Pairing of 53 active electrons in shells of a spherical metal cluster: quasi-spin bounds

Above five frozen levels, the model keeps six levels (2p, 1g, 2d, 1h, 3s, 2f) at ε = 0, 0.7, 2.3, 2.8, 2.9, 4.9 (in model units), with room for 3, 9, 5, 11, 1, 7 time-reversed pairs. Of the 53 electrons, one in 1h stays unpaired (seniority 1), and its fixed energy 2.8 is left out. With p_j pairs in level j, and S₊ = Σ S_j₊ creating a pair in any state,
H = 1.4 p₂ + 4.6 p₃ + 5.6 p₄ + 5.8 p₅ + 9.8 p₆ − G S₊S₋, G = 0.8.
Bound the lowest energy E in this sector.

Bounds are rounded outwards (lower ones down, upper ones up), and the terms that go into them to the safe side. Gaps come from the printed numbers, unless stated otherwise.

Blocking leaves Ω = 3, 9, 5, 10, 1, 7 places for 26 pairs. The levels are quasi-spins 3/2, 9/2, 5/2, 5, 1/2, 7/2, with S_j₊S_j₋ = p_j(Ω_j − p_j + 1). The Fermi sea p = (3, 9, 5, 9, 0, 0) gives E ≤ 86 − 0.8·(3·1 + 9·1 + 5·1 + 9·2) = 58. The total quasi-spin is ≤ 35/2, so its Casimir gives S₊S₋ ≤ 26·10 = 260 and E ≥ 86 − 0.8·260 = −122. The state φ that attains 260 fills each level to 26/35, and has energy (26/35)·166 − 208 ≤ −84.6.

Pair vibrations (RPA). Close the lowest five levels, with 28 pairs and energy 97.4. Let b = S_j₋/√Ω_j above and S_j₊/√Ω_j below. Then b†b is at most the number of excitations and [b, b†] ≤ 1, so Bogoliubov's sum of squares for true bosons, if stable, still bounds H from below. Give the bosons the coupling 0.082, and bound the other 0.718 of G by the Casimir. The modes solve
3/z + 9/(z − 1.4) + 5/(z − 4.6) + 10/(z − 5.6) + 1/(z − 5.8) + 7/(9.8 − z) = 1/0.082.
At z = 7.63 the left side is at most 0.394 + 1.445 + 1.651 + 4.927 + 0.547 + 3.226 < 1/0.082, so this chemical potential is stable, and the roots below that are ≤ 0.14, 2.01, 4.84, 5.79 and 7.63. Their shifts from the closed levels give the zero-point energy, and the two missing pairs count at the chemical potential, so E ≥ 97.4 − 2·7.63 − (0.14 − 0) − (2.01 − 1.4) − (4.84 − 4.6) − (5.79 − 5.6) − (7.63 − 5.8) − 0.718·260 ≥ −107.6.

Schur complement. The state φ draws 26 of 35 places without replacement, so its energy variance is (26·9/34)·[1142.96/35 − (166/35)²] ≤ 69.94. Orthogonal to φ the quasi-spin is ≤ 33/2, so S₊S₋ ≤ 25·9 and H ≥ 86 − 0.8·225 = −94. With φ's energy rounded down, the lower root of (−84.69 − E)(−94 − E) = 69.94 gives E ≥ −99.0.

Two-level pieces. Write H as a sum of five pieces, each with one step of the spectrum and a share of G, so that E is at least the sum of their minima. With q pairs above level k, a piece is tridiagonal in q, for two quasi-spins that Perron–Frobenius makes maximal.
k | piece | quasi-spins | q | lowest ≥
1 | 1.4 q − 0.056 S₊S₋ | 3/2, 16 | 23 to 26 | 18.32
2 | 3.2 q − 0.28 S₊S₋ | 6, 23/2 | 14 to 23 | −19.66
3 | 1 q − 0.096 S₊S₋ | 17/2, 9 | 9 to 18 | −12.10
4 | 0.2 q − 0.016 S₊S₋ | 27/2, 4 | 0 to 8 | −3.07
5 | 4 q − 0.352 S₊S₋ | 14, 7/2 | 0 to 7 | −72.29
Piece 1 has diagonal (19.152, 21.28, 23.632, 26.208) and off-diagonal −0.056·(√648, √800, √546). Shifted by −18.32, its pivots are 0.832, 0.518, 0.464, 4.2 > 0.
Piece 5 has diagonal (−27.456, −33.664, −38.464, −41.856, −43.84, −44.416, −43.584, −41.344) and off-diagonal −0.352·(√546, √1200, √1800, √2208, √2310, √2016, √1260). Shifted by 72.29, its pivots are 44.8, 37.1, 29.8, 23.0, 16.5, 10.6, 5.05, 0.053 > 0.
Summing all five, E ≥ −88.80.

Barta. No off-diagonal element of H is positive, so E is at least the least local energy Hψ/ψ of any ψ > 0. With the amplitude Π x_j^p_j on each placement of the 26 pairs, Hψ/ψ = Σ 2ε_j p_j − G[26 + (Σ p_j/x_j)(Σ (Ω_j − p_j) x_j)]. For x = 1, 0.9574, 0.8609, 0.8306, 0.8241, 0.7051, the five lowest of the 958 fillings p and the highest are
(3, 9, 5, 8, 1, 0): 86.2 − 0.8·(26 + 29.0534·6.5969) ≥ −87.93
(3, 9, 5, 9, 0, 0): 86 − 0.8·(26 + 29.044·6.5904) ≥ −87.93
(3, 9, 5, 1, 1, 7): 115.6 − 0.8·(26 + 30.5534·7.4754) ≥ −87.92
(3, 9, 0, 6, 1, 7): 120.6 − 0.8·(26 + 30.766·7.6269) ≥ −87.92
(3, 9, 4, 2, 1, 7): 116.6 − 0.8·(26 + 30.596·7.5057) ≥ −87.92
(0, 8, 5, 10, 1, 2): 115.6 − 0.8·(26 + 30.2533·7.4829) ≥ −86.31
So E ≥ −87.93.

The projected BCS state (S₁₊ + 0.95 S₂₊ + 0.85 S₃₊ + 0.82 S₄₊ + 0.82 S₅₊ + 0.7 S₆₊)²⁶|blocked⟩/26! has a squared norm of about 12230, the t²⁶ coefficient of (1 + t)³ (1 + 0.9025 t)⁹ (1 + 0.7225 t)⁵ (1 + 0.6724 t)¹⁰ (1 + 0.6724 t) (1 + 0.49 t)⁷. It has ⟨p⟩ ≈ 2.42, 7.10, 3.74, 7.34, 0.734, 4.66 and, from unrounded values, Σ 2ε_j⟨p_j⟩ ≤ 118.2159 and ⟨S₊S₋⟩ ≥ 256.7808, so E ≤ 118.2159 − 0.8·256.7808 ≤ −87.208. Barta's least and greatest local energies Hψ/ψ for a converged ψ > 0 (958 components, 40 ms) give −87.210 ≤ E ≤ −87.209, with ⟨p⟩ ≈ 2.41, 7.10, 3.74, 7.35, 0.732, 4.66. That upper bound is a gain of 145.209 on the sea, of which this projected state misses 0.00069%.

The column G = 0.8 gives the gap from each lower bound above to −87.209, as a share of that gain. The other two use their own gains, and retuned, unrounded bounds.
method | G = 0.2 | G = 0.8 | G = 3.2 | time
Casimir | 153% | 24% | 5.4% | <1 ms
bosons | 72% | 14% | 3.2% | 0.2 s
Schur | 126% | 8.1% | 0.044% | <1 ms
two-level pieces | 23% | 1.1% | 0.059% | 0.1 s
Barta | 14% | 0.50% | 0.026% | 50 ms